A ring of 23 squares around 1/6 of a flux quantum

A B C D E ·
F ○ G H I ·
J K L M N ·
O P Q R S T
U V W · · ·

A flux f = 1/6 threads the hole ○, and the lettered unit squares are field-free, with Neumann walls. Bound the lowest eigenvalue λ₁ of the continuum magnetic Laplacian.

Bounds, including those on the difference between two levels, are rounded outwards (lower ones down, upper ones up). Gaps and that difference come from the printed bounds.

For an upper bound, let ψ have constant modulus, and let its phase change only across the strips from the hole to the outside: B and F of length 1; GHI and KPV of length 3. They add like resistors, to Σ1/length = 8/3, so λ₁ ≤ (π/3)²/(23×8/3) ≤ 0.0179.

From below, split ψ into its means on the squares and a remainder, which costs at least π². That gives 1/λ₁ ≤ 1/a + 1/π², where a is the lowest level of the squares' graph Laplacian, with the phase π/3 on JK, OP and UV. Less 0.0073, that matrix has these Gaussian pivots:

square | neighbours | diagonal | pivot
A | B F | 1.9927 | 1.993
B | A C | 1.9927 | 1.491
C | B D G | 2.9927 | 2.322
D | C E H | 2.9927 | 2.562
E | D I | 1.9927 | 1.602
F | A J | 1.9927 | 1.263
G | C H L | 2.9927 | 2.448
H | D G I M | 3.9927 | 2.896
I | E H N | 2.9927 | 1.779
J | F K O | 2.9927 | 2.183
K | J L P | 2.9927 | 2.535
L | G K M Q | 3.9927 | 3.042
M | H L N R | 3.9927 | 3.019
N | I M S | 2.9927 | 1.845
O | J P U | 2.9927 | 2.429
P | K O Q V | 3.9927 | 2.918
Q | L P R W | 3.9927 | 3.071
R | M Q S | 2.9927 | 2.054
S | N R T | 2.9927 | 1.612
T | S | 0.9927 | 0.372
U | O V | 1.9927 | 1.437
V | P U W | 2.9927 | 1.422
W | Q V | 1.9927 | 3.4×10⁻⁵

All 23 are positive, so a > 0.0073 and λ₁ ≥ 0.00729. On Crouzeix–Raviart triangles of diameter h:

h | edges | Liu's bound | linear Ritz | gap/Ritz | time
1 | 151 | 0.0079 | 0.0101 | 22% | 20 ms
1/2 | 578 | 0.00850 | 0.00935 | 9.1% | 50 ms
1/4 | 2260 | 0.00873 | 0.00907 | 3.7% | 80 ms
1/8 | 8936 | 0.00883 | 0.00897 | 1.6% | 0.6 s

Given Liu's bound on a higher level, Lehmann–Goerisch with quartic elements encloses two.

f | graph bound | given | λ₁ | λ₂ | strips' bound
1/16 | 0.00104 | λ₃ ≥ 0.389 | 0.001294 to 0.001295 | 0.2894 to 0.2895 | 3π²/11776 ≤ 0.00252
1/8 | 0.00416 | λ₃ ≥ 0.4 | 0.005093 to 0.005094 | 0.2761 to 0.2762 | 3π²/2944 ≤ 0.0101
1/6 | 0.00729 | λ₃ ≥ 0.41 | 0.008895 to 0.008897 | 0.2648 to 0.2649 | π²/552 ≤ 0.0179
1/4 | 0.0154 | λ₃ ≥ 0.429 | 0.01892 to 0.01893 | 0.2403 to 0.2404 | 3π²/736 ≤ 0.0403
3/8 | 0.0297 | λ₃ ≥ 0.451 | 0.03606 to 0.03607 | 0.2074 to 0.2075 | 27π²/2944 ≤ 0.0906
7/16 | 0.0350 | λ₃ ≥ 0.458 | 0.04240 to 0.04241 | 0.1969 to 0.1970 | 147π²/11776 ≤ 0.124
1/2 | 0.0370 | λ₃ ≥ 0.46 | 0.04480 to 0.04481 | 0.1931 to 0.1932 | 3π²/184 ≤ 0.161

At f = 1/2 they avoid crossing by 0.148 to 0.149, and the lower quartic state has these probabilities, in percent and uncertified:

<0.1  0.8  2.8  4.4  5.2    ·
 0.7    ○  4.0  4.9  5.5    ·
 2.6  3.8  4.8  5.5  6.1    ·
 4.1  4.6  5.3  5.9  6.5  7.0
 4.9  5.1  5.5    ·    ·    ·